The order of the low levels of He₃H⁵⁺ (line with spacings R, 3R/2 and R, R = 1.25 bohr)

Two electrons move in the continuum around fixed nuclei: He(1), He(2), He(3) and H lie on a line in that order, with spacings R, 3R/2 and R, where R = 1.25. In atomic units Ĥ = h₁ + h₂ + 1/r₁₂, with h = −∇²/2 − 2/r_He(1) − 2/r_He(2) − 2/r_He(3) − 1/r_H. Energies omit the nuclear repulsion, 2/1.25 + 4/1.25 + 4/1.875 + 2/3.125 + 4/3.125 + 2/4.375 ≈ 9.310. The point group is C∞v, of whose rotations about the z axis only multiples of 45° are used to sort the states. Levels are numbered 1¹Σ⁺, 2¹Σ⁺, … in each sector. How much of their order can be proved?

Bounds are rounded outwards (lower ones down, upper ones up). Gaps come from the printed numbers.

The states of h below −1.64 are counted by the eigenvalues above 1 of its Birman–Schwinger kernel. Expanding that in 1540 Sturmians, with a bound on the rest, shows that eigenvalue number 16 is at most 0.966, so there are only 15: 7×σ + 3×π + δ. Gaussian orbitals |i⟩ approximate those, and 2×π + 3×σ more allow for correlation. Bounds on their residuals prove h ≥ Σ eᵢ|i⟩⟨i| − 1.64(1 − P), where P projects on all 22. These are the main ones used below, with their radius about the centre of charge, their mean inverse distance from each kind of centre (which shows where they sit) and their e:

orbital | √⟨r²⟩ | ⟨1/r_He(1)⟩ | ⟨1/r_He(2)⟩ | ⟨1/r_He(3)⟩ | ⟨1/r_H⟩ | e
1σ | 1.28 | 1.16 | 1.77 | 0.53 | 0.31 | −5.152
2σ | 1.53 | 0.52 | 0.59 | 1.86 | 0.74 | −4.490
3σ | 1.76 | 1.56 | 1.19 | 0.59 | 0.36 | −3.840
4σ | 2.3 | 0.38 | 0.58 | 0.79 | 1.13 | −2.621

Without repulsion a configuration has its bare energy, the sum of its e. A state with an electron outside P is only known to lie above −5.152 − 1.64 = −6.792, a ceiling on every bound from these orbitals. Bazley's projection restores part of the repulsion: by Cauchy–Schwarz, 1/r₁₂ is at least the operator that is (Q r₁₂ Q)⁻¹ on a set Q of configurations and 0 elsewhere, so that replacement lowers every level. Here Q holds all 484 products, and the true Ĥ in the same space gives upper bounds (22 s). Each gap is relative to the level's distance below the one-electron ion at −5.150.

level | leading configuration (uncertified) | its bare energy | lower | upper | gap
1¹Σ⁺ | (1σ)² 70% | −5.152 − 5.152 = −10.304 | −9.396 | −9.348 | 1.1%
1³Σ⁺ | 1σ 2σ 98% | −5.152 − 4.490 = −9.642 | −9.191 | −9.183 | 0.20%
2¹Σ⁺ | 1σ 2σ 69% | −5.152 − 4.490 = −9.642 | −9.030 | −8.971 | 1.5%
2³Σ⁺ | 1σ 3σ 97% | −5.152 − 3.840 = −8.992 | −8.359 | −8.324 | 1.1%
3¹Σ⁺ | (2σ)² 48% | −4.490 − 4.490 = −8.980 | −8.209 | −8.157 | 1.7%
4¹Σ⁺ | 1σ 3σ 68% | −5.152 − 3.840 = −8.992 | −7.960 | −7.819 | 5.3%
3³Σ⁺ | 2σ 3σ 97% | −4.490 − 3.840 = −8.330 | −7.905 | −7.890 | 0.55%
5¹Σ⁺ | 2σ 3σ 61% | −4.490 − 3.840 = −8.330 | −7.635 | −7.533 | 4.3%
4³Σ⁺ | 1σ 4σ 94% | −5.152 − 2.621 = −7.773 | −7.387 | −7.369 | 0.81%

The same calculation puts every other level at −7.357 or above, so exactly 5·1 + 4·3 = 17 states lie lower, counting each level's spin and spatial degeneracy. The proved order is 1¹Σ⁺ < 1³Σ⁺ < 2¹Σ⁺ < 2³Σ⁺ < 3¹Σ⁺ < {4¹Σ⁺, 3³Σ⁺} < 5¹Σ⁺ < 4³Σ⁺, with overlapping enclosures in braces.

Separate Temple–Lehmann bounds with correlated Gaussians narrow 1¹Σ⁺ to [−9.35518, −9.354673], 1³Σ⁺ to [−9.184923, −9.184761] and 2¹Σ⁺ to [−8.9821, −8.9809].

Where one configuration makes up at least half of both a triplet and a singlet of the same symmetry, the best of these enclosures test Hund's rule. The means are those of the pure configuration in each spin:

configuration | levels | ⟨r₁₂⟩ | ⟨1/r₁₂⟩ | singlet − triplet | lower level
1σ 2σ | 1³Σ⁺, 2¹Σ⁺ | 2.38, 2.04 | 0.474, 0.653 | [0.202661, 0.204023] | triplet
1σ 3σ | 2³Σ⁺, 4¹Σ⁺ | 1.69, 1.31 | 0.683, 1.20 | [0.364, 0.540] | triplet
2σ 3σ | 3³Σ⁺, 5¹Σ⁺ | 2.78, 2.18 | 0.433, 0.712 | [0.255, 0.372] | triplet